Testing the harmonic approximation for a quadratic-plus-sextic potential in three dimensions

(a) A particle in three dimensions has H = −∇² + V with V = r⁶/2 + r²/2 (ħ²/2m = 1). E₀ is its lowest energy with angular momentum ℓ = 1. Let C be the estimate of E₀ from the harmonic approximation at the minimum of V. Prove or refute the claim E₀ ≥ C.
(b) As in (a), with V = r⁶ + r²/2.
(c) As in (a), with V = 2r⁶ + r²/2.

Bounds are rounded outwards (lower ones down, upper ones up), and in the proof C is rounded towards E₀. Gaps and percentages come from the rounded numbers as printed.

(a) Writing ψ = rYf(r), with Y a spherical harmonic, makes f a radial function in 5 dimensions, with ∇²f = f″ + 4f′/r and weight r⁴.

V is least at r = 0, where V ≈ (1/2)r², a 5-dimensional oscillator. So C = 5√(1/2) = 5√2/2 < 3.54.

For real W(r), integrating ‖f′ + Wf‖² by parts gives H = A†A + U, with A = d/dr + W and U = V + div W − W², where div W = W′ + 4W/r (it is enough to treat f that vanish near r = 0). As A†A ≥ 0, E₀ ≥ inf U, and a number lies under U if the difference can be written with no negative term. With W = ar, U = r⁶/2 + (1/2 − a²)r² + 5a, and inf U is largest near a = 1.82. For W = 2r,
  div W = 10 and W² = 4r²
  U = r⁶/2 − 7r²/2 + 10
  U − 51/8 = r⁶/2 − 7r²/2 + 29/8 = (r² − 3/2)²(r²/2 + 23/16) + (1/16)(r² − 5/2)² ≥ 0
so E₀ ≥ 51/8 > 6.37. That exceeds C, so the claim is true here.

Upper bound. The mean energy of any trial state is at least E₀. The state f = e^(−ar²/2) has ⟨rⁿ⁺²⟩/⟨rⁿ⟩ = (n + 5)/(2a), and kinetic energy 5a/2. So ⟨H⟩ = 5a/2 + 315/(16a³) + 5/(4a), which has a minimum near a = 2.26, and a = 7/3 gives E₀ ≤ 35/6 + 1215/784 + 15/28 = 18625/2352 < 7.92.

A more flexible state does better. Take f = (1 + 6r²/5)φ with φ = e^(−3r²/2), so that f′/φ = −18r³/5 − 3r/5. Averaging over the normalized φ², ⟨rⁿ⁺²⟩/⟨rⁿ⟩ = (n + 5)/6, so ⟨r²⟩ = 5/6, ⟨r⁴⟩ = 35/36, ⟨r⁶⟩ = 35/24, ⟨r⁸⟩ = 385/144 and ⟨r¹⁰⟩ = 5005/864. Then
  norm = ⟨36r⁴/25 + 12r²/5 + 1⟩ = 7/5 + 2 + 1 = 22/5
  kinetic = ⟨324r⁶/25 + 108r⁴/25 + 9r²/25⟩ = 189/10 + 21/5 + 3/10 = 117/5
  potential = ⟨18r¹⁰/25 + 6r⁸/5 + 61r⁶/50 + 6r⁴/5 + r²/2⟩ = 1001/240 + 77/24 + 427/240 + 7/6 + 5/12 = 1289/120
and E₀ ≤ (117/5 + 1289/120)/(22/5) = 4097/528 < 7.76.

So 6.37 ≤ E₀ ≤ 7.76, a gap of 18% of the height above the bottom of the well. Numerically (uncertified) E₀ ≈ 7.711. On the same scale the lower bound misses it by 17%, and the upper bounds 7.92 and 7.76 by 2.7% and 0.64%. C ≈ 3.536 lies below the numerical E₀ by 54% of that scale.

(b) V is least at r = 0, where V ≈ (1/2)r², a 5-dimensional oscillator. So C = 5√(1/2) = 5√2/2 < 3.54.

With W = ar, U = r⁶ + (1/2 − a²)r² + 5a, and inf U is largest near a = 2.14. For W = 2r,
  div W = 10 and W² = 4r²
  U = r⁶ − 7r²/2 + 10
  U − 59/8 = r⁶ − 7r²/2 + 21/8 = r²(r² − 1)² + 2(r² − 9/8)² + 3/32 ≥ 0
so E₀ ≥ 59/8 > 7.37. That exceeds C, so the claim is true here.

Upper bound. The state f = e^(−ar²/2) has ⟨rⁿ⁺²⟩/⟨rⁿ⟩ = (n + 5)/(2a), and kinetic energy 5a/2. So ⟨H⟩ = 5a/2 + 315/(8a³) + 5/(4a), which has a minimum near a = 2.67, and a = 5/2 gives E₀ ≤ 25/4 + 63/25 + 1/2 = 927/100 = 9.27.

A more flexible state does better. Take f = (1 + r²)φ with φ = e^(−7r²/4), so that f′/φ = −7r³/2 − 3r/2. Averaging over the normalized φ², ⟨rⁿ⁺²⟩/⟨rⁿ⟩ = (n + 5)/7, so ⟨r²⟩ = 5/7, ⟨r⁴⟩ = 5/7, ⟨r⁶⟩ = 45/49, ⟨r⁸⟩ = 495/343 and ⟨r¹⁰⟩ = 6435/2401. Then
  norm = ⟨r⁴ + 2r² + 1⟩ = 5/7 + 10/7 + 1 = 22/7
  kinetic = ⟨49r⁶/4 + 21r⁴/2 + 9r²/4⟩ = 45/4 + 15/2 + 45/28 = 285/14
  potential = ⟨r¹⁰ + 2r⁸ + 3r⁶/2 + r⁴ + r²/2⟩ = 6435/2401 + 990/343 + 135/98 + 5/7 + 5/14 = 19245/2401
and E₀ ≤ (285/14 + 19245/2401)/(22/7) < 9.03.

So 7.37 ≤ E₀ ≤ 9.03, a gap of 19% of the height above the bottom of the well. Numerically (uncertified) E₀ ≈ 8.966. On the same scale the lower bound misses it by 18%, and the upper bounds 9.27 and 9.03 by 3.4% and 0.71%. C ≈ 3.536 lies below the numerical E₀ by 61% of that scale.

(c) V is least at r = 0, where V ≈ (1/2)r², a 5-dimensional oscillator. So C = 5√(1/2) = 5√2/2 < 3.54.

With W = ar, U = 2r⁶ + (1/2 − a²)r² + 5a, and inf U is largest near a = 2.52. For W = 3r,
  div W = 15 and W² = 9r²
  U = 2r⁶ − 17r²/2 + 15
  U − 33/4 = 2r⁶ − 17r²/2 + 27/4 = (r² − 7/6)²(2r² + 5/3) + 3(r² − 11/9)² ≥ 0
so E₀ ≥ 33/4 = 8.25. That exceeds C, so the claim is true here.

Upper bound. The state f = e^(−ar²/2) has ⟨rⁿ⁺²⟩/⟨rⁿ⟩ = (n + 5)/(2a), and kinetic energy 5a/2. So ⟨H⟩ = 5a/2 + 315/(4a³) + 5/(4a), which has a minimum near a = 3.16, and a = 3 gives E₀ ≤ 15/2 + 35/12 + 5/12 = 65/6 < 10.84.

A more flexible state does better. Take f = (1 + 9r²/4)φ with φ = e^(−9r²/4), so that f′/φ = −81r³/8. Averaging over the normalized φ², ⟨rⁿ⁺²⟩/⟨rⁿ⟩ = (n + 5)/9, so ⟨r²⟩ = 5/9, ⟨r⁴⟩ = 35/81, ⟨r⁶⟩ = 35/81, ⟨r⁸⟩ = 385/729 and ⟨r¹⁰⟩ = 5005/6561. Then
  norm = ⟨81r⁴/16 + 9r²/2 + 1⟩ = 35/16 + 5/2 + 1 = 91/16
  kinetic = ⟨6561r⁶/64⟩ = 2835/64
  potential = ⟨81r¹⁰/8 + 9r⁸ + 145r⁶/32 + 9r⁴/4 + r²/2⟩ = 5005/648 + 385/81 + 5075/2592 + 35/36 + 5/18 = 40655/2592
and E₀ ≤ (2835/64 + 40655/2592)/(91/16) < 10.55.

So 8.25 ≤ E₀ ≤ 10.55, a gap of 22% of the height above the bottom of the well. Numerically (uncertified) E₀ ≈ 10.490. On the same scale the lower bound misses it by 21%, and the upper bounds 10.84 and 10.55 by 3.3% and 0.57%. C ≈ 3.536 lies below the numerical E₀ by 66% of that scale.